Barta bounds for the 1sσ level of SiF²²⁺ at R = 0.4

An electron in ℝ³ has H = −½Δ − 14/r_A − 9/r_B in atomic units, with A and B fixed 0.4 apart. With ξ = (r_A+r_B)/0.4 and η = (r_B−r_A)/0.4, 1sσ is f(ξ)g(η), where f has no node and g has no node. We enclose its energy E without any integral.

Bounds are rounded outwards (lower ones down, upper ones up). Gaps come from the printed bounds.

The atomic ψ = exp(−14r_A) has Hψ/ψ = −98 − 9/r_B, which has no floor. With both cusps, exp(−14r_A − 9r_B) has Hψ/ψ = −277/2 − 126cos θ, where AB subtends θ at the electron, so −529/2 ≤ E ≤ −25/2.

For E = −(25/2)p², 2r_Ar_B(H−E) acts on fg as the sum of
X = −(ξ²−1)∂² − 2ξ∂ + p²(ξ²−1) − 9.2ξ and Y = −(1−η²)∂² + 2η∂ + p²(1−η²) − 2η.
X's lowest eigenvalue α and Y's lowest β grow with p and cancel at 1sσ, so α + β ≥ 0 at some p proves E ≥ −(25/2)p². By Barta's inequality they lie within the ranges of Xf/f and Yg/g for positive trial functions.

From below, take p = 3.13, t = (ξ−1)/(ξ+1) in [0,1), and f = (ξ+1)^(0.47) e^(−3.13ξ)h(t). Then Xf/f has the term (6.26×1.47 − 9.2)ξ ≥ 0.0022, and the rest is −3.4122 − 0.2209t − [t(1−t)²h″ + (1 − 13.58t + 0.06t²)h′]/h. Put h = exp(∫v dt) with v = 0.02. That makes the rest
−3.4322 + 0.0503t − 0.0004t² − 0.0004t³,
which runs from −3.4322 at t = 0 to −3.3827 at 1. Adding the ξ term's 0.0022, α ≥ −3.430.
Put g = exp(∫v dη) with v = 1.8 + 1.73η − 0.8η². Then Yg/g = 9.7969 − 2η − 9.7969η² − (1−η²)(4.97 + 4.628η + 0.1129η² − 2.768η³ + 0.64η⁴) + 2η(1.8 + 1.73η − 0.8η²)
= 4.8269 − 3.028η − 1.4798η² + 5.796η³ − 0.5271η⁴ − 2.768η⁵ + 0.64η⁶,
whose turning and end values are 3.4600 at η = −1, 5.4647 at −0.35, 3.4537 at 0.70, 3.4884 at 0.91 and 3.4600 at 1. So β ≥ 3.453, α + β ≥ 0.023, and E ≥ −(25/2)(3.13)² ≥ −122.5. Here and below, coefficients are shown rounded, but each step and value uses the exact ones.

From above, take p = 3.105, and f = (ξ+1)^(0.481) e^(−3.105ξ)h(t). Then Xf/f has the term (6.21×1.481 − 9.2)ξ ≤ −0.00299, and the rest is −3.4680 − 0.2314t − [t(1−t)²h″ + (1 − 13.458t + 0.038t²)h′]/h. Put h = exp(∫v dt) with v = 0.017. That makes the rest
−3.4850 − 0.0029t − (7×10⁻⁵)t² − 0.0003t³,
which runs from −3.4850 at t = 0 to −3.4882 at 1. Adding the ξ term's −0.00299, α ≤ −3.488.
Put g = exp(∫v dη) with v = 2.406 + 0.485η − 0.151η². Then Yg/g = 9.6410 − 2η − 9.6410η² − (1−η²)(6.2738 + 2.0318η − 0.4914η² − 0.1465η³ + 0.0228η⁴) + 2η(2.406 + 0.485η − 0.151η²)
= 3.3672 + 0.7802η − 1.9058η² + 1.8763η³ − 0.5142η⁴ − 0.1465η⁵ + 0.0228η⁶,
whose turning and end values are −1.5400 at η = −1, 3.4799 at 0.42, 3.4773 at 0.64, 3.4819 at 0.92 and 3.4800 at 1. So β ≤ 3.482, α + β ≤ −0.006, and E ≤ −(25/2)(3.105)² ≤ −120.51.

At p = 3.13, α's floor −3.430 becomes −3.64 without the coefficient 0.02. At p = 3.13, β's floor 3.453 becomes −0.14 without the coefficient 1.8, 0.00 without the coefficient 1.73 and 1.86 without the coefficient −0.8. Without (ξ+1)^(0.47), Xf/f would fall like −2.94ξ and give no bound.

Tuning p and the polynomials in the two exponents, of the listed degrees in t and η, gives these bounds on E. It starts from a fit to the finite-difference results below. The slack is how far the floors lie under α and β at the true p.
degrees | lower | upper | gap/(−E) | slack under α, β | time
0, 0 | −383 | −66 | 263% | 0.2, 5 | 5 ms
0, 1 | −265 | −119 | 121% | 0.2, 3 | 40 ms
1, 2 | −129.0 | −120.4 | 7.1% | 3×10⁻⁵, 0.4 | 80 ms
1, 3 | −122.0 | −120.6 | 1.2% | 3×10⁻⁵, 0.07 | 80 ms
2, 4 | −120.93 | −120.70 | 0.19% | 1×10⁻⁶, 0.01 | 0.1 s
3, 6 | −120.823 | −120.743 | 0.066% | <10⁻⁶, 0.003 | 0.2 s
4, 8 | −120.766 | −120.753 | 0.011% | <10⁻⁶, 0.0003 | 0.2 s

Finite differences, uncertified, give E ≈ −120.761 and α = −β ≈ −3.481. At degree 3, the best Yg/g touches its floor at −1.00 (weight 0.01), 0.69 (weight 0.58) and 1.00 (weight 0.41), the weights being the Lagrange multipliers of the search for the highest floor. As a distribution these have ⟨η⟩ = 0.80 and ⟨η²⟩ = 0.70, against the true 0.81 and 0.69.